A donor at the centre of a square quantum well in a magnetic field

An electron between hard walls at z = 0 and 0.75 has H = ½(p + A)² − 1/r, with r measured from z = 0.375 on the axis, and A = 2.5(−y, x), in effective atomic units. In the continuum, enclose E, the lowest level with L_z = −1 that is even about the midplane, measured from (8/9)π² + 2.5.

Bounds are rounded outwards (lower ones down, upper ones up), with the costs Δ rounded down, and θ and the lowest K up. Percentages come from the printed bounds, and the one after “at most” is rounded up.

With ρ the distance in the plane, 1/r ≤ 1/ρ, and dropping the diamagnetic term gives the two-dimensional level n = 3/2, E ≥ −2/9 − 5, the last term being B(L_z − 1)/2.

Subband n is sin(nπz/0.75). The next six subbands of even parity, 3, 5, 7, 9, 11 and 13, cost 8, 24, 48, 80, 120 and 168 times (8/9)π² more than the lowest, or at least Δ = 70.1, 210, 421, 701, 1052 and 1473. Hydrogen's ground state and the diamagnetic inequality give ⟨1/r⟩ ≤ √(2⟨K⟩) for the whole kinetic energy K. The ratio of that bound to K's excess over the threshold falls as K grows. So in the higher subbands it is greatest at their lowest K, about 81.5, where it's √163/70.1 ≤ θ = 0.19. So 0.81Δ is left after the attraction. Let V(ρ) be the elements of 1/r from the lowest subband, with V₁ the diagonal one. Keeping that subband alone, the planar well of depth V₁ bounds E from above. Completing a square with each higher subband's remaining cost gives the deeper well W = V₁ + ΣV²/(0.81Δ), which bounds it from below. The table shows three of the V. Its W sums five, unrounded, and charges the rest of the variance to the sixth Δ.
ρ | 1/ρ | V₁ | V to 3 | V to 5 | V to 7 | variance of 1/r | W | 3.17/ρ − 4.65 + 3.125ρ²
0.03 | 33.3 | 12.9 | −6.7 | 4.0 | −2.7 | 76 | 13.8 | 101
0.05 | 20.0 | 10.3 | −4.4 | 2.2 | −1.3 | 27 | 10.7 | 58.8
0.08 | 12.5 | 8.03 | −2.7 | 0.97 | −0.45 | 8.4 | 8.17 | 35.0
0.1 | 10.0 | 7.03 | −2.0 | 0.59 | −0.24 | 4.4 | 7.10 | 27.1
0.2 | 5.00 | 4.31 | −0.63 | 0.048 | −0.020 | 0.40 | 4.31 | 11.3
0.3 | 3.33 | 3.08 | −0.26 | −0.0073 | −0.0069 | 0.068 | 3.08 | 6.20
0.5 | 2.00 | 1.93 | −0.072 | −0.0082 | −0.0029 | 0.0052 | 1.93 | 2.47
0.8 | 1.25 | 1.23 | −0.019 | −0.0030 | −0.0010 | 3.9e-4 | 1.23 | 1.31
1 | 1.00 | 0.991 | −0.010 | −0.0017 | −5.8e-4 | 1.1e-4 | 0.991 | 1.65
2 | 0.500 | 0.499 | −0.0013 | −2.4e-4 | −8.3e-5 | 1.8e-6 | 0.499 | 9.44
The last column is proved to exceed W, so E ≥ −5 + 4.65 − 3.17²/(2·1.5²) ≥ −2.59. The mean squared separation along z is 0.5625·(1/12 − 0.5/π²) ≈ 0.01838, so far out V₁ ≈ 1/ρ − 0.00919/ρ³.

Fine staircases put V₁'s level between −1.415903 and −1.415319, so E ≤ −1.415319. All the V² add up to the variance of 1/r in the lowest subband, so W's sum can stop after a few terms, with the remainder charged to the next Δ:
terms | next Δ | lower | gap/binding | seconds
0 | 70.1 | −1.416280 | 0.068% | 0.5
1 | 210 | −1.416260 | 0.066% | 0.5
2 | 421 | −1.416258 | 0.066% | 0.5
3 | 701 | −1.416258 | 0.066% | 0.5
5 | 1473 | −1.416258 | 0.066% | 0.5
So one subband misses at most 0.067% of the binding energy, which is taken at the upper bound. The staircases' own error is 62% of the last gap.

The one-subband state has ⟨ρ⟩ ≈ 0.781 and ⟨V₁⟩ ≈ 1.48, and ⟨V²⟩/Δ is 0.019/70.1 ≈ 2.7e-4 for 3, 0.0012/210 ≈ 5.7e-6 for 5, 3.3e-4/421 ≈ 7.8e-7 for 7, 1.1e-4/701 ≈ 1.6e-7 for 9 and 4.9e-5/1052 ≈ 4.7e-8 for 11 (uncertified).

Moving the donor (at the centre only odd n couple):
its z | θ | lower | upper | gap/binding
0.375 | 0.19 | −1.416258 | −1.415319 | 0.066%
9/32 | 0.33 | −1.39849 | −1.39673 | 0.13%
0.1875 | 0.33 | −1.34892 | −1.34622 | 0.20%
0.09375 | 0.33 | −1.27863 | −1.27596 | 0.21%
0 | 0.33 | −1.20035 | −1.19816 | 0.18%
−0.1875 | 0.33 | −1.04851 | −1.04704 | 0.14%